Weighted clusters for a compass–Heisenberg-type model on a four-coordinated hexagonal net, K = (1, 1), J = −0.1

Spins 1/2 with Pauli matrices σ = (X, Y, Z) sit on an infinite four-coordinated hexagonal net. Its 3D cell has six sites (A1 to A6), and A5(0,0,−1) is A5 shifted by (0,0,−1) cells. Each cell's twelve bonds form two symmetry classes:
class 1, K₁ = 1: x-bonds A1–A2, A1–A5(0,0,−1), A2–A5, A3–A4, A3–A6, A4–A6(0,0,1) (making chains)
class 2, K₂ = 1: y-bonds A1–A6(1,1,0), A2–A3(0,−1,0), A4–A5(−2,0,0); z-bonds A1–A6(2,1,0), A2–A3, A4–A5(−1,1,0) (making chains)
H = Σ K σᵞᵢσᵞⱼ + J Σ σᵢ·σⱼ counts each bond once, with J = −0.1. Here γ is the bond's own axis. Bound the ground-state energy per site, e.

Bounds are rounded outwards (lower ones down, upper ones up). Unless stated otherwise, gaps and percentages come from the printed numbers.

Let k₁, k₂ be the means of ⟨σᵞσᵞ⟩ over each class and c₁, c₂ those of ⟨σ·σ⟩ over each class. Then e = k₁ + k₂ − 0.1 c₁ − 0.1 c₂. A symmetry that permutes the bonds' axes permutes X, Y and Z with them, by a rotation that includes time reversal if the permutation is odd. One bond is diagonal in Bell states, with levels −0.7, −1.1, 0.9, 0.9. Term by term, e ≥ −2 × 1.1 = −2.2000.

Any state bounds e from above. These repeat a unit along the given cell vectors, perhaps with commuting or disjoint gates on top, so that interval arithmetic can evaluate them on the infinite lattice.
optimized unit | repeated by | e ≤
twelve unentangled spins | (1,0,0) (0,1,0) (0,0,2) | −1 + 10⁻⁶
twelve spins with 24 commuting gates exp(−iθSᶻSᶻ), one a bond, in local axes | (1,0,0) (0,1,0) (0,0,2) | −1.1339
one 14-site and one 10-site cluster | (1,2,0) (1,1,−2) (1,0,0) | −1.0750
one 14-site and one 10-site cluster joined by five 4-site and one 3-site gate | (1,2,0) (1,1,−2) (1,0,0) | −1.1155

For Anderson's cluster bound, spread one cell's total couplings, 6 for k₁, 6 for k₂, −0.6 for c₁ and −0.6 for c₂, over the matching terms in a cluster, to make an operator W. Averaged over its symmetry copies, ⟨W⟩ = 6e in the ground state, so e ≥ λ/6 for its lowest eigenvalue λ. The weights can be tuned, and other terms added with weights that cancel over equivalent places, since neither changes that average. These are five of 38 clusters tried with tuned weights, each the best trade-off of bound and simplicity in its size range, except IV, picked as a weaker contrast:
I, A1 with its four neighbours: A1, A6(1,1,0), A6(2,1,0), A2, A5(0,0,−1)
II, a class-1 bond with its six neighbours: A1, A2, A3, A6(1,1,0), A3(0,−1,0), A6(2,1,0), A5, A5(0,0,−1)
III, a class-1 bond with its six neighbours and two further sites: A1, A2, A3, A6(1,1,0), A3(0,−1,0), A6(2,1,0), A5, A5(0,0,−1), A4(1,−1,0), A4(2,0,−1)
IV, a decagon: A1, A5(0,0,−1), A2(0,0,−1), A3(0,0,−1), A2(0,1,−1), A3(0,1,−1), A4(0,1,−1), A6(0,1,0), A1(−1,0,0), A6(1,1,0)
V, a class-1 bond with its six neighbours and four further sites: A1, A2, A3, A6(1,1,0), A3(0,−1,0), A6(2,1,0), A5, A5(0,0,−1), A1(−1,0,0), A2(0,1,0), A4(1,−1,0), A4(2,0,−1)

The table has certified lower bounds on e, with the number of free weights in brackets. The gap is from a row's best bound to the best trial state's energy, relative to that energy's magnitude, 1.1339.
cluster | sites | bonds by class | equal weights | tuned weights | added pair terms | added four-site terms | gap | seconds
I | 5 | 2+2 | −1.2511 | none free | −1.2511 (1) | none free | 10% | 0.1
II | 8 | 3+4 | −1.2150 | −1.1913 (4) | −1.1837 (16) | not run | 4.4% | 0.3
III | 10 | 3+6 | −1.2404 | −1.1821 (6) | −1.1677 (33) | not run | 3.0% | 2
IV | 10 | 4+6 | −1.4322 | −1.4055 (2) | −1.3849 (6) | not run | 22% | 0.6
V | 12 | 3+8 | −1.3557 | −1.1783 (8) | −1.1571 (43) | not run | 2.0% | 16
On V, tuned weights close 80% of the gap from −1.3557 and added pair terms 9.6%. The 8 sites of II beat the 10 of IV by 0.2012.

Number the sites of V from 1 to 12. Each row's terms share its weight evenly.
for | terms | equal weight | mean in a ground state of that W | tuned weight
k₁ | 1–2 | 2 | −0.831 | 3.55
k₁ | 1–8, 2–7 | 4 | −0.841 | 2.45
k₂ | 1–4, 2–3 | 1.5 | −0.181 | 2.77
k₂ | 1–6, 2–5 | 1.5 | −0.307 | 2.75
k₂ | 3–10, 4–9 | 1.5 | −0.974 | 0.11
k₂ | 7–11, 8–12 | 1.5 | −0.487 | 0.37
c₁ | 1–2 | −0.2 | −0.518 | −0.2
c₁ | 1–8, 2–7 | −0.4 | −0.305 | −0.4
c₂ | 1–4, 2–3 | −0.15 | 0.003 | −0.33
c₂ | 1–6, 2–5 | −0.15 | 0.849 | −0.22
c₂ | 3–10, 4–9 | −0.15 | 0.983 | −0.04
c₂ | 7–11, 8–12 | −0.15 | 0.900 | −0.01
Equal weights let k₂ be −0.974 on 3–10 but −0.181 on the equivalent 1–4. Tuning gives these two terms the weights 0.055 and 1.4, and both means become −0.364 in a mixture of the tuned W's lowest states. With these rounded weights, interval Cholesky factorization proves W ≥ −7.0694, so e ≥ −1.1783.

That optimum still tells apart operators that the lattice makes equivalent. Added terms equalize the sets (a), (b) and (c) in turn, each the best of up to four tried, using six of the 35 further free weights.
set | added terms | mean just before its turn | weight
(a) | Y₃Y₉, Z₄Z₁₀ | −0.108 | −0.06
(a) | Y₄Y₁₀, Z₃Z₉ | 0.185 | 0.06
(b) | X₁X₃, X₂X₄ | −0.678 | −0.01
(b) | X₁X₁₂, X₂X₁₁ | −0.651 | 0.69
(b) | X₅X₇, X₆X₈ | −0.758 | −0.68
(c) | Y₂Y₃, Z₁Z₄ | 0.325 | −0.16
(c) | Y₁Y₆, Z₂Z₅ | 0.347 | 0.89
(c) | Y₄Y₉, Z₃Z₁₀ | 0.393 | 0.08
(c) | Y₇Y₁₁, Z₈Z₁₂ | 0.262 | −0.81
The twelve earlier weights are now 3.16, 2.84, 2.81, 3.29, 0.18, −0.28, −0.32, −0.28, −0.2, −0.9, −0.09, 0.59. With this rounding, W ≥ −7.0079, so e ≥ −1.1680, a gain of 0.0103. With unrounded weights, the three steps bring 15%, 16% and 69% of the gain. The table's −1.1571 comes from a separate certificate, with all 43 free weights tuned to seven decimals.

The best lower bound is the table's entry for V with added pair terms, whose certificate isn't printed. So −1.1571 ≤ e ≤ −1.1339, which is 0.1339 to 0.1571 below the unentangled state's −1.
uncertified mean | optimum of cluster V | best trial state | difference × coefficient in e
k₁ | −0.8013 | −0.8732 | −0.0719
k₂ | −0.3253 | −0.2412 | 0.0841
c₁ | −0.4546 | −0.7308 | 0.0276
c₂ | 0.7587 | 0.9263 | −0.0168
The last column adds up to 0.0230, which differs from cluster V's gap of 0.0232 owing to rounding.

Retuning cluster III, without added terms, at other values of J gives these bounds, beside its uncertified means:
J | e ≥ | k₁ | k₂ | c₁ | c₂
−0.7 | −1.6978 | −0.41 | −0.51 | 0.65 | 0.47
−0.5 | −1.4861 | −0.49 | −0.50 | 0.49 | 0.50
−0.3 | −1.3066 | −0.62 | −0.45 | 0.20 | 0.59
0.1 | −1.4104 | −0.78 | −0.36 | −1.16 | −1.51
0.3 | −1.9643 | −0.71 | −0.41 | −1.33 | −1.50
0.7 | −3.1201 | −0.63 | −0.45 | −1.43 | −1.49
Used as a trial state at another J, the original ground state has energy e + (c₁ + c₂)(J + 0.1), which can't be below that row's bound. Since e ≤ −1.1339, J = 0.1 gives c₁ + c₂ ≥ (−1.4104 + 1.1339)/0.2 ≥ −1.383 and J = −0.3 gives c₁ + c₂ ≤ (−1.3066 + 1.1339)/(−0.2) ≤ 0.864.